A correlation in the Ising antiferromagnet in a field on a two-dimensional net with coordination 4 and 6

The infinite net has sites A and B in each cell (x,y). The bonds are A–A(1,0), A–A(0,1), A–B, A–B(0,−1), B–B(0,1) and their translates, where a bare letter means cell 0. Each site has a spin + or −, and δᵢⱼ is 1 for equal spins and 0 otherwise, while uᵢ is 1 for + and 0 for −. The Boltzmann weight has a factor (3/5)^δᵢⱼ for each bond and (4/3)^uᵢ for each site. Up to a shift of the energy's zero, that is H = −ΣJσᵢσⱼ − hΣσᵢ with βJ = −0.255 and βh = 0.144. Bound ⟨δᵢⱼ⟩ on sites A and B(0,−1), averaged over the lattice's symmetries, in any periodic Gibbs state.

Bounds are rounded outwards (lower ones down, upper ones up), and the gaps between them come from the printed numbers.

Averaging over lattice symmetries keeps a state Gibbs. In a Gibbs state any finite set of free sites has Boltzmann probabilities given its boundary (the Dobrushin–Lanford–Ruelle equations), but the boundary's distribution is unknown. So any quantity's average lies between its least and greatest conditional mean, and terms that average to zero by symmetry may be added to it first. The tables give these conditional means, with one boundary state for each distinct row of means, and in each ⟨X⟩ is the wanted average.

Let site 0 = B be free, with the boundary 1 = A, 2 = A(0,1), 3 = B(0,1), 4 = B(0,−1). Take X = (δ₀₁ + δ₀₂)/2, Y = (δ₁₄ + δ₂₃)/2, V = u₀ and W = (u₃ + u₄)/2. By symmetry ⟨X⟩ = ⟨Y⟩ and ⟨V⟩ = ⟨W⟩.
boundary | odds +:− | X | Y | V | W | X − (5/21)(X − Y) + (1/16)(V − W) | X − (1/19)(X − Y) − (1/27)(V − W)
++++ | 108:625 | 108/733 | 1 | 108/733 | 1 | 0.29706 | 0.224
+++− | 12:25 | 12/37 | 1/2 | 12/37 | 1/2 | 0.355 | 0.340
++−− | 4:3 | 4/7 | 0 | 4/7 | 0 | 0.471 | 0.520
+−++ | 12:25 | 1/2 | 1/2 | 12/37 | 1 | 0.458 | 1049/1998
+−+− | 4:3 | 1/2 | 0 | 4/7 | 1/2 | 0.385 | 0.471
+−−+ | 4:3 | 1/2 | 1 | 4/7 | 1/2 | 0.624 | 0.524
+−−− | 100:27 | 1/2 | 1/2 | 100/127 | 0 | 0.549 | 0.471
−−++ | 4:3 | 3/7 | 0 | 4/7 | 1 | 0.300 | 0.422
−−+− | 100:27 | 27/127 | 1/2 | 100/127 | 1/2 | 0.299 | 0.217
−−−− | 2500:243 | 0.089 | 1 | 0.911 | 0 | 0.363 | 0.103
X − (5/21)(X − Y) + (1/16)(V − W) is least at ++++, so ⟨X⟩ ≥ 0.2970. X − (1/19)(X − Y) − (1/27)(V − W) is greatest at +−++, so ⟨X⟩ ≤ 1049/1998.

Let sites 0 = B(0,−1) and 1 = A be free, with the boundary 2 = A(0,−1), 3 = B, 4 = B(0,−2), 5 = A(1,0), 6 = A(−1,0), 7 = A(0,1). Take X = δ₀₁, Y = δ₀₂, V = δ₂₄ and W = δ₁₃. By symmetry ⟨X⟩ = ⟨Y⟩, ⟨Y⟩ = ⟨V⟩ and ⟨Y⟩ = ⟨W⟩.
boundary | X | Y | V | W | X − (2/7)(X − Y) − (2/19)(Y − V) − (2/17)(Y − W) | X − (5/9)(X − Y) − (1/20)(Y − V) − (1/15)(Y − W)
++++++ | 0.612 | 0.303 | 1 | 0.120 | 0.576 | 0.463
+++++− | 0.530 | 0.276 | 1 | 0.276 | 0.534 | 0.425
++++−− | 0.404 | 0.233 | 1 | 0.514 | 0.469 | 0.366
+++−−− | 0.2816 | 0.1923 | 1 | 0.7459 | 0.406 | 0.309
++−+++ | 0.4183 | 0.5470 | 0 | 0.0988 | 0.345 | 0.433
++−++− | 0.404 | 0.514 | 0 | 0.233 | 0.348 | 0.421
++−+−− | 123/323 | 148/323 | 0 | 148/323 | 0.355 | 0.401
++−−−− | 75/211 | 84/211 | 0 | 148/211 | 0.361 | 0.379
+−++++ | 0.404 | 0.514 | 1 | 0.767 | 0.516 | 0.506
+−+++− | 123/323 | 148/323 | 1 | 175/323 | 0.470 | 0.456
+−++−− | 75/211 | 84/211 | 1 | 63/211 | 0.419 | 0.403
+−+−−− | 0.338 | 0.357 | 1 | 0.133 | 0.385 | 0.366
+−−+++ | 0.2816 | 0.7459 | 0 | 0.8077 | 0.3430 | 0.5064
+−−++− | 75/211 | 148/211 | 0 | 127/211 | 0.369 | 0.506
+−−+−− | 0.4450 | 0.6475 | 0 | 0.3525 | 0.400 | 0.505
+−−−−− | 0.513 | 0.607 | 0 | 0.164 | 0.424 | 0.505
−+++++ | 0.4042 | 0.4862 | 0 | 0.2334 | 0.347 | 0.409
−++++− | 123/323 | 175/323 | 0 | 148/323 | 0.360 | 0.438
−+++−− | 75/211 | 127/211 | 0 | 148/211 | 0.374 | 0.469
−++−−− | 0.338 | 0.643 | 0 | 0.867 | 0.384 | 0.490
−+−+++ | 0.282 | 0.254 | 1 | 0.192 | 0.345 | 0.300
−+−++− | 75/211 | 63/211 | 1 | 84/211 | 0.425 | 0.366
−+−+−− | 0.4450 | 0.3525 | 1 | 0.6475 | 0.521 | 0.446
−+−−−− | 0.5126 | 0.3932 | 1 | 0.8362 | 0.594 | 0.506
−−++++ | 75/211 | 63/211 | 0 | 127/211 | 0.3435 | 0.329
−−+++− | 0.445 | 0.352 | 0 | 0.352 | 0.381 | 0.376
−−++−− | 0.513 | 0.393 | 0 | 0.164 | 0.410 | 0.411
−−+−−− | 0.548 | 0.414 | 0 | 0.066 | 0.425 | 0.430
−−−+++ | 0.338 | 0.133 | 1 | 0.643 | 0.431 | 0.301
−−−++− | 0.513 | 0.164 | 1 | 0.393 | 0.528 | 0.376
−−−+−− | 0.655 | 0.189 | 1 | 0.189 | 0.607 | 0.437
−−−−−− | 0.733 | 0.203 | 1 | 0.077 | 0.651 | 0.470
X − (2/7)(X − Y) − (2/19)(Y − V) − (2/17)(Y − W) is least at +−−+++, so ⟨X⟩ ≥ 0.3430. X − (5/9)(X − Y) − (1/20)(Y − V) − (1/15)(Y − W) is greatest at +−−+++, so ⟨X⟩ ≤ 0.5064.

Using every such identity gives a linear program for the boundary states' probabilities. Each row below adds one set of free sites, which replaces any that it contains. Gaps are relative to |⟨δᵢⱼ⟩ − 1/2|, the distance from random states, which is 0.0710 at the last row's midpoint.
region added | unknowns | ⟨δᵢⱼ⟩ ≥ | ⟨δᵢⱼ⟩ ≤ | gap | time
each single site | 40 | 0.362 | 0.501 | 196% | 0.01 s
B, B(0,1) | 50 | 0.393 | 0.480 | 123% | 0.01 s
B(0,−1), A | 68 | 0.393 | 0.474 | 114% | 0.01 s
A, A(0,1) | 244 | 0.406 | 0.452 | 65% | 0.06 s
B(0,−1), A, B | 206 | 0.407 | 0.452 | 63% | 0.03 s
B, B(0,1), B(0,2) | 242 | 0.408 | 0.450 | 59% | 0.05 s
B(0,−2), B(0,−1), A, B | 272 | 0.408 | 0.450 | 59% | 0.07 s
B(0,−1), A, B, A(0,1), B(0,1) | 88 | 0.408 | 0.450 | 59% | 0.04 s
B(0,−1), A, B, B(0,1), A(0,2), B(0,2) | 264 | 0.416 | 0.443 | 38% | 0.2 s
B(0,−1), A, B, A(0,1), B(0,1), A(0,2), B(0,2) | 312 | 0.418 | 0.440 | 31% | 0.5 s

In row 8, the range is [0.344, 0.463] from one region and its own symmetries alone, [0.354, 0.460] with identities between single sites and [0.408, 0.450] with those between pairs. The largest shifts, in total variation, that each neighbour alone can cause in a site's distribution sum to as much as 6×64/259 ≈ 1.48, so Dobrushin's criterion does not apply. With the weight (3/5)^(δᵢⱼ) changed to w^(δᵢⱼ), row 8 gives [0.337, 0.495] at w = 1/4, [0.363, 0.475] at w = 2/5, [0.445, 0.456] at w = 3/4 and [0.465, 0.469] at w = 5/6.